A rational local energy for a hindered plane rotor

(a) A plane rotor has H = −d²/dθ² + V with V = (1/4) cos 2θ, on 2π-periodic functions and in units of its rotational constant. E₀ is its lowest energy among states odd in θ. Bound E₀ by Barta's inequality, with a polynomial factor in the positive function, and by a trial state.
(b) As in (a), with V = cos 2θ.
(c) As in (a), with V = 4 cos 2θ.

Bounds are rounded outwards (lower ones down, upper ones up). Gaps and percentages come from the rounded numbers as printed.

(a) Writing ψ = f(θ) sin θ turns H into −∇² + V on f, where ∇²f = f″ + 2f′ cot θ, with weight sin²θ, and V gains the constant 1. With c = cos θ ∈ [−1, 1] and the constant 1 included, V = c²/2 + 3/4.

If f > 0 and U = Hf/f, the energy of any gf is ∫f²(g′² + Ug²) with the same weight, so E₀ ≥ inf U.

Take f = 1 − 59c²/1000. Then
  f′ = (59c/500) sin θ
  ∇²f = 59c²/125 − 59/500
  U = (−59c⁴/2000 − 13c²/800 + 217/250)/(1 − 59c²/1000)
  (1000 − 59c²)(U − 13/15) = −59c⁴/2 + 2093c²/60 + 4/3 = c²(2093/60 − 59c²/2) + 4/3 ≥ 0
so E₀ ≥ 13/15 > 0.8666.

Upper bound. The mean energy of any trial state is at least E₀. Take f = 1 − c²/15, so that f′ = (2c/15) sin θ. Averaging over the normalized measure, ⟨cⁿ⁺²⟩/⟨cⁿ⟩ = (n + 1)/(n + 4) and odd moments vanish, so ⟨c²⟩ = 1/4, ⟨c⁴⟩ = 1/8 and ⟨c⁶⟩ = 5/64. Then
  norm = ⟨c⁴/225 − 2c²/15 + 1⟩ = 1/1800 − 1/30 + 1 = 1741/1800
  kinetic = ⟨−4c⁴/225 + 4c²/225⟩ = −1/450 + 1/225 = 1/450
  potential = ⟨c⁶/450 − 19c⁴/300 + 2c²/5 + 3/4⟩ = 1/5760 − 19/2400 + 1/10 + 3/4 = 24257/28800
and E₀ ≤ (1/450 + 24257/28800)/(1741/1800) = 24321/27856 < 0.8731.

So 0.8666 ≤ E₀ ≤ 0.8731, a gap of 0.58% of the height above the bottom of the well (1.12). Numerically (uncertified) E₀ ≈ 0.87308. On the same scale the lower bound misses it by 0.58%, and the upper by 0.0018%.

(b) With c = cos θ ∈ [−1, 1] and the constant 1 included, V = 2c².

Take f = 1 − 5c²/24. Then
  f′ = (5c/12) sin θ
  ∇²f = 5c²/3 − 5/12
  U = (−5c⁴/12 + c²/3 + 5/12)/(1 − 5c²/24)
  (24 − 5c²)(U − 5/12) = 121c²/12 − 10c⁴ = c²(121/12 − 10c²) ≥ 0
so E₀ ≥ 5/12 > 0.416666.

Take f = 1 − 47c²/200 + 19c⁴/1000. Then
  f′ = (47c/100 − 19c³/250) sin θ
  ∇²f = −57c⁴/125 + 527c²/250 − 47/100
  U = (19c⁶/500 − 7c⁴/500 − 27c²/250 + 47/100)/(1 − 47c²/200 + 19c⁴/1000)
  (19c⁴ − 235c² + 1000)(U − 983/2094) = 38c⁶ − 47993c⁴/2094 + 4853c²/2094 + 590/1047 = (c² − 1/3)²(38c² + 1685/698) + (1855/6282)(1 − c²) ≥ 0
so E₀ ≥ 983/2094 > 0.469436.

Upper bound. Take f = 1 − 7c²/32, so that f′ = (7c/16) sin θ. Averaging over the normalized measure, ⟨cⁿ⁺²⟩/⟨cⁿ⟩ = (n + 1)/(n + 4) and odd moments vanish, so ⟨c²⟩ = 1/4, ⟨c⁴⟩ = 1/8 and ⟨c⁶⟩ = 5/64. Then
  norm = ⟨49c⁴/1024 − 7c²/16 + 1⟩ = 49/8192 − 7/64 + 1 = 7345/8192
  kinetic = ⟨−49c⁴/256 + 49c²/256⟩ = −49/2048 + 49/1024 = 49/2048
  potential = ⟨49c⁶/512 − 7c⁴/8 + 2c²⟩ = 245/32768 − 7/64 + 1/2 = 13045/32768
and E₀ ≤ (49/2048 + 13045/32768)/(7345/8192) = 13829/29380 < 0.470695.

So 0.469436 ≤ E₀ ≤ 0.470695, a gap of 0.086% of the height above the bottom of the well (1.47). Numerically (uncertified) E₀ ≈ 0.4706544. On the same scale the lower bounds 0.416666 and 0.469436 miss it by 3.7% and 0.083%, and the upper by 0.0028%.

(c) With c = cos θ ∈ [−1, 1] and the constant 1 included, V = 8c² − 3.

Take f = 1 − c²/2. Then
  f′ = c sin θ
  ∇²f = 4c² − 1
  U = (−4c⁴ + 11c²/2 − 2)/(1 − c²/2)
  (2 − c²)(U + 2) = 9c² − 8c⁴ = c²(9 − 8c²) ≥ 0
so E₀ ≥ −2.

Upper bound, from that function. Averaging over the normalized measure, ⟨cⁿ⁺²⟩/⟨cⁿ⟩ = (n + 1)/(n + 4) and odd moments vanish, so ⟨c²⟩ = 1/4, ⟨c⁴⟩ = 1/8 and ⟨c⁶⟩ = 5/64. Then
  norm = ⟨c⁴/4 − c² + 1⟩ = 1/32 − 1/4 + 1 = 25/32
  kinetic = ⟨−c⁴ + c²⟩ = −1/8 + 1/4 = 1/8
  potential = ⟨2c⁶ − 35c⁴/4 + 11c² − 3⟩ = 5/32 − 35/32 + 11/4 − 3 = −19/16
and E₀ ≤ (1/8 − 19/16)/(25/32) = −34/25 = −1.36.

So −2.00 ≤ E₀ ≤ −1.36, a gap of 25% of the height above the bottom of the well (2.61). Numerically (uncertified) E₀ ≈ −1.391. On the same scale the lower bound misses it by 23%, and the upper by 1.2%.